Weighted Anderson clusters for a spin-½ Heisenberg strip with three sites and one octagon per cell

Each cell n ∈ ℤ has spins aₙ, bₙ and cₙ of length ½ (ħ = 1), and

H = Σₙ [aₙ·bₙ + 2 (aₙ·bₙ₊₁ + bₙ·cₙ₊₁ + cₙ·aₙ₊₂)].

Bound the ground-state energy per cell, e, by sharing each coupling among its copies in a finite cluster, equally and then optimally.

Gaps come from the printed, rounded bounds.

If the translates of K add up to H, then e is at least K's lowest level. All bounds are verified and rounded outwards. On the consecutive sites c₁, a₂, b₂, c₂, a₃, b₃, c₃ (written c₁…c₃), equal shares give

K = (1/2) (a₂·b₂ + a₃·b₃) + 2 (a₂·b₃ + b₂·c₃ + c₁·a₃).

The sectors of K begin at −4.525 for total spin ½ (14 multiplets), −2.730 for 3/2 (14), −0.646 for 5/2 (6) and 1.75 for 7/2 (1). The lowest is a root of 256λ⁴ + 1152λ³ − 384λ² − 1736λ − 585. So e ≥ −4.525.

On a₁…c₃, equal shares give

K = (1/3) (a₁·b₁ + a₂·b₂ + a₃·b₃) + a₁·b₂ + a₂·b₃ + b₁·c₂ + b₂·c₃ + 2 c₁·a₃.

The sectors of K begin at −4.0343 for total spin ½ (42 multiplets), −3.092 for 3/2 (48), −2.021 for 5/2 (27), −0.349 for 7/2 (8) and 1.75 for 9/2 (1). So e ≥ −4.035.

The lowest multiplet has ⟨a₁·b₁⟩ = −0.11, ⟨a₂·b₂⟩ = −0.06 and ⟨a₃·b₃⟩ = −0.05; ⟨a₁·b₂⟩ = −0.49 and ⟨a₂·b₃⟩ = −0.74; ⟨b₁·c₂⟩ = −0.73 and ⟨b₂·c₃⟩ = −0.51. To first order, moving part of a positive coupling to a copy with a higher mean raises the level. Optimizing and rounding gives

K = 0.5 a₂·b₂ + 0.5 a₃·b₃ + 2 a₁·b₂ + 2 b₂·c₃ + 2 c₁·a₃.

The sectors of K begin at −3.588 for total spin ½, −3.588 for 3/2, −3.588 for 5/2, −1.436 for 7/2 and 1.75 for 9/2. So e ≥ −3.588. These shares leave b₁ and c₂ out altogether. This cluster's −3.585 in the table below uses the shares before rounding.

Matrix-product states of bond dimension χ give e ≤ −1.551 (χ = 2), −1.888 (χ = 4), −2.277 (χ = 8), −2.493 (χ = 16), −2.678 (χ = 32) and −2.699 (χ = 48). For 11 of the 22 clusters tried, picked by their results, the table has the lower bound with equal shares, that level's total spin, and the bound with optimized shares. A gap is the distance to −2.699 as a fraction of |e| ≈ 2.699.

cluster | spins | states | equal shares | total spin | gap | optimized | gap | time
c₁…c₃ | 7 | 128 | −4.525 | ½ | 68% | −4.525 | 68% | 0.02 s
a₁…b₃ | 8 | 256 | −4.527 | 0 | 68% | −4.525 | 68% | 0.04 s
a₁…c₃ | 9 | 512 | −4.035 | ½ | 49% | −3.585 | 33% | 0.07 s
a₁…a₄ | 10 | 1024 | −3.655 | 0 | 35% | −3.371 | 25% | 0.1 s
b₁…b₄ | 10 | 1024 | −3.655 | 0 | 35% | −3.371 | 25% | 0.1 s
c₁…c₄ | 10 | 1024 | −3.570 | 0 | 32% | −3.326 | 23% | 0.1 s
b₁…c₄ | 11 | 2048 | −3.347 | ½ | 24% | −3.145 | 17% | 0.3 s
a₁…c₄ | 12 | 4096 | −3.216 | 1 | 19% | −3.118 | 16% | 0.4 s
c₁…c₅ | 13 | 8192 | −3.234 | ½ | 20% | −3.082 | 14% | 0.6 s
a₁…a₅ | 13 | 8192 | −3.214 | ½ | 19% | −3.092 | 15% | 0.7 s
b₁…c₅ | 14 | 16384 | −3.245 | 0 | 20% | −3.062 | 13% | 2 s

So −3.062 ≤ e ≤ −2.699. The lower bound comes from the row b₁…c₅, by a separate certificate that is not printed. Optimized, b₁…c₄ already beats the −3.214 of 13 spins with equal shares. On b₁…c₄ optimizing gains 0.202. With the rest kept equal, reweighting aₙ·bₙ alone recovers 19% of the unrounded gain; aₙ·bₙ₊₁, bₙ·cₙ₊₁ and cₙ·aₙ₊₂ alone, 50% (separate gains need not add up).

On b₁…c₅, the rounded shares below, listed from left to right, prove e ≥ −3.063. This cluster's −3.062 in the table above uses the shares before rounding. At the optimum, some state of the lowest level gives all copies of a term one mean. The means are uncertified.

term | copies' means at equal shares | new shares | common mean at the optimum | trial state
aₙ·bₙ | −0.46, −0.07, −0.08, −0.11 | 0.01, 0.29, 0.59, 0.11 | −0.130 | −0.170
aₙ·bₙ₊₁ | −0.47, −0.29, −0.64 | 0.3, 1.09, 0.61 | −0.474 | −0.398
bₙ·cₙ₊₁ | −0.66, −0.32, −0.52, −0.66 | 0.79, 0.2, 0.3, 0.71 | −0.499 | −0.433
cₙ·aₙ₊₂ | −0.66, −0.30, −0.63 | 0.39, 1.41, 0.2 | −0.494 | −0.433

Periodic rings have the uncertified energies per cell −2.4071 for 3 cells (above [−3.062, −2.699]), −1.9333 for 4 (above) and −2.5655 for 5 (above).

With coupling J on aₙ·bₙ₊₁, bₙ·cₙ₊₁ and cₙ·aₙ₊₂, the cluster a₁…c₃ has these rounded best shares. The upper bounds use χ ≤ 16.

J | equal-share bound | shares of aₙ·bₙ | aₙ·bₙ₊₁ | bₙ·cₙ₊₁ | e ≥ | e ≤
0.5 | −1.170 | 0.05, 0.5, 0.45 | 0.45, 0.05 | 0.05, 0.45 | −1.120 | −0.940
1 | −2.075 | 0, 0.5, 0.5 | 1, 0 | 0, 1 | −1.891 | −1.410
3 | −6.023 | 0, 0.25, 0.75 | 3, 0 | 0, 3 | −5.314 | −3.663
4 | −8.017 | 0, 0.25, 0.75 | 4, 0 | 0, 4 | −7.053 | −4.885